Beyond T2 with three-electron density matrices: MgC at 3.1 Å, (6e, 8o)

The bond is stretched from 2.11 to 3.1 Å. H is the Coulomb Hamiltonian of 6 electrons in the 8 natural orbitals of a ¹A₂ CASSCF/def2-SVP solution, with 6 inner orbitals (4 a₁, 1 b₁, 1 b₂) kept full. This finite model is defined by its integrals in double precision, and its lower bounds say nothing about the continuum.

Orbitals (C2v labels; main atomic weights):
1 (a₁): C 2sσ
2 (a₁): σ; Mg 3s 87%, C 2p 10%
3 (b₁), 4 (b₂): C 2pπ
5 (a₁): mixed σ; C 2p 80%, Mg 3p 12%
6 (b₁), 7 (b₂): Mg 3pπ
8 (a₁): σ on Mg; Mg 3p 84%, C 2p 11%

The determinant Φ with occupations |22020000⟩ lies at −237.0835 hartree. E is H's lowest singlet eigenvalue, in millihartree (mEh) from there, and −E will be called the correlation energy. How much of the gap that the two-electron conditions leave do the four three-electron conditions close, and which of them matter?

Energy bounds are rounded outwards (lower ones down, upper ones up). The gaps and percentages that follow come from the printed numbers, except the last sentence's shares, which are rounded to add up to 100%.

⟨H⟩ is linear in the one- and two-electron density matrices (the moments), so its minimum under conditions that every state obeys is a lower bound, here certified in interval arithmetic. The minimizing moments are called the optimum. With annihilators a, occupations n = a†a and their total N, ⟨B†B⟩ ≥ 0 for any linear combination B of monomials aa (D), a†a† (Q) or a†a (G). For aaa (T1) or a†aa (T2), the three-electron terms cancel in ⟨B†B + BB†⟩ ≥ 0. The moments are spin-invariant, and obey the sum rules ⟨X(N − 6)⟩ = ⟨XS_z⟩ = 0 for X = 1 or a†a.

Full CI (272 ¹A₂ functions) gives a state Ψ with the leading weights |22110000⟩ 0.845, |21011100⟩ 0.026, |21101010⟩ 0.026, |20112000⟩ 0.020, |20110200⟩ 0.013, |20110020⟩ 0.013. By symmetry Φ has no weight in it, so the correlation energy here includes a change of configuration. Another singlet has practically the same energy, so an optimum may resemble a mixture of states more than Ψ. Ψ proves E ≤ −88.738 and is numerically exact, so a lower bound's gap to that is its own slack. With two-electron moments alone:
conditions | E ≥ | gap | gap over −E | seconds
DQG | −114.2 | 25.462 | 29% | 0.4
DQG+T1 | −109.1 | 20.362 | 23% | 0.8
DQG+T1+T2 | −91.63 | 2.892 | 3.3% | 3.7

T1 and T2 each ask only that a sum of two squares be positive. With three-electron moments as further unknowns, each square can be held positive alone: ⟨B†B⟩ ≥ 0 for B of type aaa (D3) and a†a†a† (Q3), which add up to T1, and a†aa (E3) and a†a†a (F3), which add up to T2. The sum rules, now also with X = a†a†aa, tie the 20 electron triples to the 15 pairs. The unknowns grow from 352 to 4,488, and the new conditions are matrices of these sizes, by spatial symmetry.
operators | a₁ | a₂ | b₁ | b₂
D3, Q3, spin 1/2 | 52 | 32 | 42 | 42
D3, Q3, spin 3/2 | 12 | 16 | 14 | 14
E3, F3, spin 1/2 | 160 | 96 | 128 | 128
E3, F3, spin 3/2 | 64 | 48 | 56 | 56

Each line below adds some of them to DQG+T1+T2. An eigenvalue is the least value of a condition's mean square over B with coefficients of norm 1, and the last column has those below −10⁻⁵ of the conditions left out, at the optimum found. That optimum is uncertified. Its three-electron moments do not enter ⟨H⟩ and need not be unique, so one violated inequality can sometimes be mended at no cost, even where the whole condition cannot.
added | E ≥ | gap over −E | share of the DQG+T1+T2 gap closed | seconds | eigenvalues
D3 and Q3 | −91.48 | 3.1% | 5.2% | 78 | E3 −0.031, F3 −0.018
E3 | −89.307 | 0.64% | 80% | 98 | D3 −0.00047, Q3 −0.00092, F3 −0.0032
F3 | −91.27 | 2.9% | 12% | 79 | D3 −0.021, Q3 −0.00011, E3 −0.046
E3 and F3 | −89.012 | 0.31% | 91% | 103 | D3 −0.00041, Q3 −0.00007
all four | −88.972 | 0.26% | 92% | 98 | –

With D3 and Q3, the optimum violates E3, for example on orbitals 1 [C 2sσ], 3, 4 [C 2pπ] and 6, 7 [Mg 3pπ]. Take B₁ = a†₁↓a₇↓a₃↑ and B₂ = a†₁↑a₆↑a₄↑.
rounded mean of | Ψ | optimum
B₁†B₁ = (1−n₁↓)n₃↑n₇↓ = n₃↑n₇↓ − n₁↓n₃↑n₇↓ | 0.001 | 0.003
B₂†B₂ = (1−n₁↑)n₄↑n₆↑ | 0.000 | 0.001
B₁†B₂ = a†₃↑a†₇↓a₁↓a†₁↑a₆↑a₄↑ = −a†₁↑a†₃↑a†₇↓a₆↑a₄↑a₁↓ | 0.000 | −0.006
In the last column the cross term's size exceeds the Cauchy–Schwarz limit √(0.003×0.001) = 0.002. For B = B₁ + B₂, ⟨B†B⟩ = 0.003 + 0.001 − 2×0.006 = −0.008, against 0.001 in Ψ. T2 lets this pass, because the optimum's ⟨BB†⟩ is about 1.0, which makes up for it. Imposing this 2×2 block alone gains next to nothing.

With F3, the optimum violates E3, for example on orbitals 3, 4 [C 2pπ], 5 [mixed σ] and 6, 7 [Mg 3pπ]. Take B₁ = a†₅↑a₇↑a₄↑ and B₂ = a†₅↑a₆↑a₃↑.
rounded mean of | Ψ | optimum
B₁†B₁ = n₄↑(1−n₅↑)n₇↑ = n₄↑n₇↑ − n₄↑n₅↑n₇↑ | 0.008 | 0.002
B₂†B₂ = n₃↑(1−n₅↑)n₆↑ | 0.008 | 0.002
B₁†B₂ = (1−n₅↑)a†₄↑a†₇↑a₆↑a₃↑ | −0.001 | 0.007
In the last column the cross term's size exceeds the Cauchy–Schwarz limit √(0.002×0.002) = 0.002. For B = B₁ − B₂, ⟨B†B⟩ = 0.002 + 0.002 − 2×0.007 = −0.010, against 0.018 in Ψ. T2 lets this pass, because the optimum's ⟨BB†⟩ is about 0.20, which makes up for it. Imposing this 2×2 block alone gains next to nothing.

The optima can be compared with Ψ. In this selection, n with no arrow counts both spins, and S is an orbital's spin.
rounded mean of | Ψ | all four | DQG+T1+T2 | DQG
n₁ | 1.956 | 1.955 | 1.950 | 1.915
n₂ | 1.791 | 1.788 | 1.738 | 1.661
n₃, n₄ | 0.969 | 0.966 | 0.907 | 0.807
n₅ | 0.146 | 0.152 | 0.304 | 0.570
n₆, n₇ | 0.065 | 0.066 | 0.072 | 0.083
n₈ | 0.039 | 0.040 | 0.052 | 0.073
a†₅↑a†₅↓a₂↓a₂↑ | −0.131 | −0.131 | −0.119 | −0.160
a†₆↑a†₆↓a₂↓a₂↑ | −0.108 | −0.108 | −0.102 | −0.112
a†₅↑a†₅↓a₁↓a₁↑ | −0.096 | −0.096 | −0.078 | −0.051
S₃·S₄ | −0.697 | −0.346 | −0.293 | −0.217
S₂·S₅ | −0.033 | −0.034 | −0.046 | −0.054

So −88.972 ≤ E ≤ −88.738. The three-electron conditions divide the gap by about 2.892/0.234 = 12, for 26 times the run time. What is left is the sum of the certificate's squares in Ψ. In the one found, before rounding, E3 holds 61%, F3 holds 33% and D3 holds 6%.